Classical Heisenberg spins on the Lieb lattice, with J₁, J₃ and J₃′

The infinite Lieb lattice consists of the integer points (x, y) with no odd coordinate (type A) or one (type B), with metric R² = x² + y². Each site has a classical unit vector S in three dimensions, and H = Σ J Sᵢ·Sⱼ, counting each pair once, with couplings labelled by symmetry class.

class | R² | example | pairs per site
1 | 1 | (0,0) to (1,0), A–B | 4/3
3 | 4 | (0,0) to (2,0), A–A | 2/3
3′ | 4 | (−1,0) to (1,0), B–B, a site at its midpoint | 2/3

Bound the ground-state energy per site, E₀, for (J₁, J₃, J₃′) = (3, 1, 1), (−3, 3, 1), (12, 13, −4) and (5, 3, 2).

Decimal bounds are rounded outwards (lower ones down, upper ones up). Gaps come from the printed bounds.

The Luttinger–Tisza method relaxes |S| = 1 on every site to ⟨|S|²⟩ = 1 on average. The energy is then a quadratic form in Fourier modes, so E₀ ≥ min λ(k), where λ is the lowest eigenvalue of Λ = ½ Σ J e^(ik·r), summed over the separations r from one sublattice to another. Here k·r = ux + vy, and the sublattices are those of (0,0), (0,1) and (1,0). The nonzero upper entries are
Λ₁₁ = J₃(cos 2u + cos 2v)
Λ₁₂ = J₁ cos v
Λ₁₃ = J₁ cos u
Λ₂₂ = J₃′ cos 2v
Λ₃₃ = J₃′ cos 2u

Symmetric points of the zone, with some exact eigenvalues, are:
k₁ = (0°, 0°): J₃′, and two more
k₂ = (90°, 0°): −J₃′, and two more
k₃ = (90°, 90°): −2J₃, −J₃′ (×2)

For (3, 1, 1), in terms of each class's mean C = ⟨Sᵢ·Sⱼ⟩, the energy per site is E = 4C₁ + (2/3)C₃ + (2/3)C₃′ ≥ −16/3. A squared sum of the spins a, b, c, … of a cluster is never negative, and averaging it over the cluster's symmetry images constrains these means. Brackets give the classes of its pairs. Elaborate squares can do better than simple ones, but are listed only where they match the best bound from λ.
On the straight row a (−1,0), b (0,0), c (1,0) [ab, bc in class 1; ac in 3′], L₁ = ⟨|2a + 3b + 2c|²⟩ = 17 + 24C₁ + 8C₃′ ≥ 0.
On the straight row a (0,0), b (1,0), c (2,0) [ab, bc in 1; ac in 3], L₂ = ⟨|2a + 3b + 2c|²⟩ = 17 + 24C₁ + 8C₃ ≥ 0. So E + 17/6 = (1/12)L₁ + (1/12)L₂ ≥ 0.
In floating point, λ = −2.7720, −2.5414, −2 at the symmetric points. The least found is −3, at k = (45°, 45°). That is weaker than the bound so far. The eigenvector there would need |S|² = (3/2, 3/4, 3/4) on the sublattices.
Lyons and Kaplan fix ⟨|S|²⟩ on each type of site, so a shift of Λ’s diagonal that sums to zero costs unit spins nothing. Adding 17/12 on A and −17/24 on B lifts the least λ to −17/6, at k = (41.4°, 41.4°).
Coplanar spins at azimuth k·r + φ on the site at r (one φ for each sublattice), with k = (41.4°, 41.4°), φ = (0°, 180°, 180°), all at polar angle 90° (as whenever none is given), have C = (−0.7501, 0.1253, 0.1253) and E ≤ −2.8333. So −17/6 ≤ E₀ ≤ −2.8333. Relative to the size of the upper bound, the gaps were 88% (bonds) and 0.0012% (squares, at the level of rounding).

For (−3, 3, 1), E = −4C₁ + 2C₃ + (2/3)C₃′ ≥ −20/3.
On the sites of L₂, L₃ = ⟨|a − b + c|²⟩ = 3 − 4C₁ + 2C₃ ≥ 0. So E + 11/3 = L₃ + (2/3)(1 + C₃′) ≥ 0.
Here λ = −1.4244, −2.5414, −6 at the symmetric points. The least found is −6, at k₃. That is weaker than the bound so far. The eigenvector at (90°, 90°) would need |S|² = (3, 0, 0) on the sublattices.
Adding 22/7 on A and −11/7 on B lifts the least λ to −3.4167, at k = (68°, 68°). A grid of N steps along each reciprocal period misses at most B(2π/N)²/8, where B sums bounds on Λ's second derivatives in those phases. With B = 15/2, the grid N = 8192 (refined only where needed, in interval arithmetic) has the least λ = −3.41667, and so proves E₀ ≥ −3.4167.
Coplanar spins with k = (68°, 68°), φ = (0°, 0°, 0°) have C = (0.37461, −0.71934, −0.71934) and E ≤ −3.4166. So −3.4167 ≤ E₀ ≤ −3.4166. The gaps were 95% (bonds), 7.3% (squares) and 0.0029% (Lyons–Kaplan, all from the grid and rounding).

For (12, 13, −4), E = 16C₁ + (26/3)C₃ − (8/3)C₃′ ≥ −82/3.
On the sites of L₂, L₄ = ⟨|a + b + c|²⟩ = 3 + 4C₁ + 2C₃ ≥ 0. So E + 46/3 = 4L₄ + (2/3)(1 + C₃) + (8/3)(1 − C₃′) ≥ 0.
Here λ = −11.6495, −14.1655, −26 at the symmetric points. The least found is −26, at k₃. That is weaker than the bound so far. The eigenvector at (90°, 90°) would need |S|² = (3, 0, 0) on the sublattices.
Adding 549/50 on A and −549/100 on B lifts the least λ to −15.0276, at k₁. With B = 32, the grid N = 8192 has the least λ = −15.0276, and so proves E₀ ≥ −15.0277.
Coplanar spins with k = (48.2°, 48.2°), φ = (0°, 180°, 180°) have C = (−0.66653, −0.11147, −0.11147) and E ≤ −11.3333. Coplanar spins with k = (90°, −90°), φ = (0°, 0°, 180°) and polar angles (62.5°, 180°, 180°) have C = (−0.46175, −0.57358, 1) and E ≤ −15.0256. So −15.0277 ≤ E₀ ≤ −15.0256. The gaps were 82% (bonds), 2.0% (squares) and 0.014% (Lyons–Kaplan).

For (5, 3, 2), E = (20/3)C₁ + 2C₃ + (4/3)C₃′ ≥ −10.
On the sites of L₁, L₅ = ⟨|a + b + c|²⟩ = 3 + 4C₁ + 2C₃′ ≥ 0. So E + 5 = L₄ + (2/3)L₅ ≥ 0.
Here λ = −3.3485, −4.0990, −6 at the symmetric points. The least found is −6.0048, at k = (81.9°, 81.9°). That is weaker than the bound so far. The eigenvector there would need |S|² = (2.830, 0.085, 0.085) on the sublattices.
Adding 3 on A and −3/2 on B lifts the least λ to −5, at k = (60°, 60°).
Coplanar spins with k = (60°, 60°), φ = (0°, 180°, 180°) have C = (−1/2, −1/2, −1/2) and E = −5. So E₀ = −5. The gaps were 100% (bonds) and 0 (squares).